Laser alignment of 2-nitropyrrole at 3 GW/cm²

Treat 2-nitropyrrole (SMILES O=[N+]([O-])c1ccc[nH]1), with the dihedral O–N–C–N near 0°, as a rigid rotor with polarizabilities 15.84, 11.52 and 6.14 Å³ along its principal axes of inertia a, b and c (B3LYP/def2-SVPD), in a linearly polarized, nonresonant laser. With no angular momentum about the polarization, a state is a function of the polarization's direction n = (x, y, z) in that frame. In GHz, with L = −i n×∇ on the unit sphere, rounded rotational constants, a coupling of 0.3163 per Å³·GW/cm² and an isotropic shift dropped,

H = 5.32 L_x² + 1.71 L_y² + 1.29 L_z² − 9.2x² − 5.11y².

Ignoring nuclear spin, bound the ground level E, the distance δ to the lowest level that is odd under n → −n, and the alignment ⟨x²⟩. All claims are about this model, not about experiment.

Bounds, including derived ones, are rounded outwards (lower ones down, upper ones up). Percentages come from the printed numbers.

Write X = x², Y = y² and Z = z², so that X + Y + Z = 1. Since ‖(iL_x − w·yz)ψ‖² ≥ 0, L_x² ≥ w(Z − Y) − w²YZ for any real w, and cyclically for the other axes. The choices w = (−0.284, 1.5, −1.216) give

5.32 L_x² ≥ −1.51088(Z − Y) − 0.42908992YZ,
1.71 L_y² ≥ 2.565(X − Z) − 3.8475ZX,
1.29 L_z² ≥ −1.56864(Y − X) − 1.90746624XY,

so H ≥ U ≈ −5.0664X − 5.1678Y − 4.0759Z − 0.4291YZ − 3.8475ZX − 1.9075XY. A quadratic on a triangle is lowest at a corner, or at a stationary point of an edge or of the inside. The corners give −5.0664, −5.1678 and −4.0759, and the stationary points −5.5967 at (0.629, 0, 0.371), −5.5953 at (0.473, 0.527, 0) and −5.6006 at (0.554, 0.244, 0.202). Hence E ≥ −5.601, where the potential alone gives −9.2.

The table shows what each square is worth, with the other w's optimized again. If the w's add to zero, U is the local energy of the exponential of a quadratic form, as in Barta's method. Slack is the distance to the best upper bound below, −5.286367, relative to the zero-point energy 3.91.

choice | bound | slack
all three free | −5.601 | 8.0%
sum zero: (−0.284, 1.5, −1.216) | −5.601 | 8.0%
without 5.32 L_x² | −5.840 | 14%
without 1.71 L_y² | −6.47 | 30%
without 1.29 L_z² | −6.186 | 23%

Here the third free parameter gains almost nothing over Barta's form.

From above, a constant has energy −14.31/3, so E ≤ −4.770, too high by 13% of the zero-point energy. To converge, keep the spherical harmonics of one parity up to degree J (Ritz's upper bound), and among the rest replace the potential by −9.2. That lowers H and leaves only degree J + 2 coupled, while higher degrees lie above 1.29(J + 4)(J + 5) − 9.2.

J (even, odd) | E | odd level | δ | time
0, 1 | [−5.56, −4.77] | [−3.80, −3.54] | [0.9, 2.1] | 10 ms
2, 3 | [−5.2872, −5.2805] | [−3.74553, −3.74455] | [1.5349, 1.5427] | 10 ms
4, 5 | [−5.286378, −5.286367] | [−3.74544494, −3.74544409] | [1.54092, 1.54094] | 20 ms

This passes the three squares at J = 0. Without the laser δ would be 3, so it is now 0.51 of that. E is concave in the coefficient 9.2 of −x², with slope −⟨x²⟩. It is at least −5.24346 at 9.11 and −5.3295 at 9.29, and at most −5.28636 midway. So (−5.24346 + 5.28636)/0.09 ≤ ⟨x²⟩ ≤ (−5.28636 + 5.3295)/0.09, and the a axis of 2-nitropyrrole has 0.4766 ≤ ⟨x²⟩ ≤ 0.4794. The last Ritz state has means (0.478, 0.276, 0.246) for (X, Y, Z), uncertified.

Gaps and ratios use the printed bounds unless stated. Intermediate decimals and uncertified values are each rounded from full precision.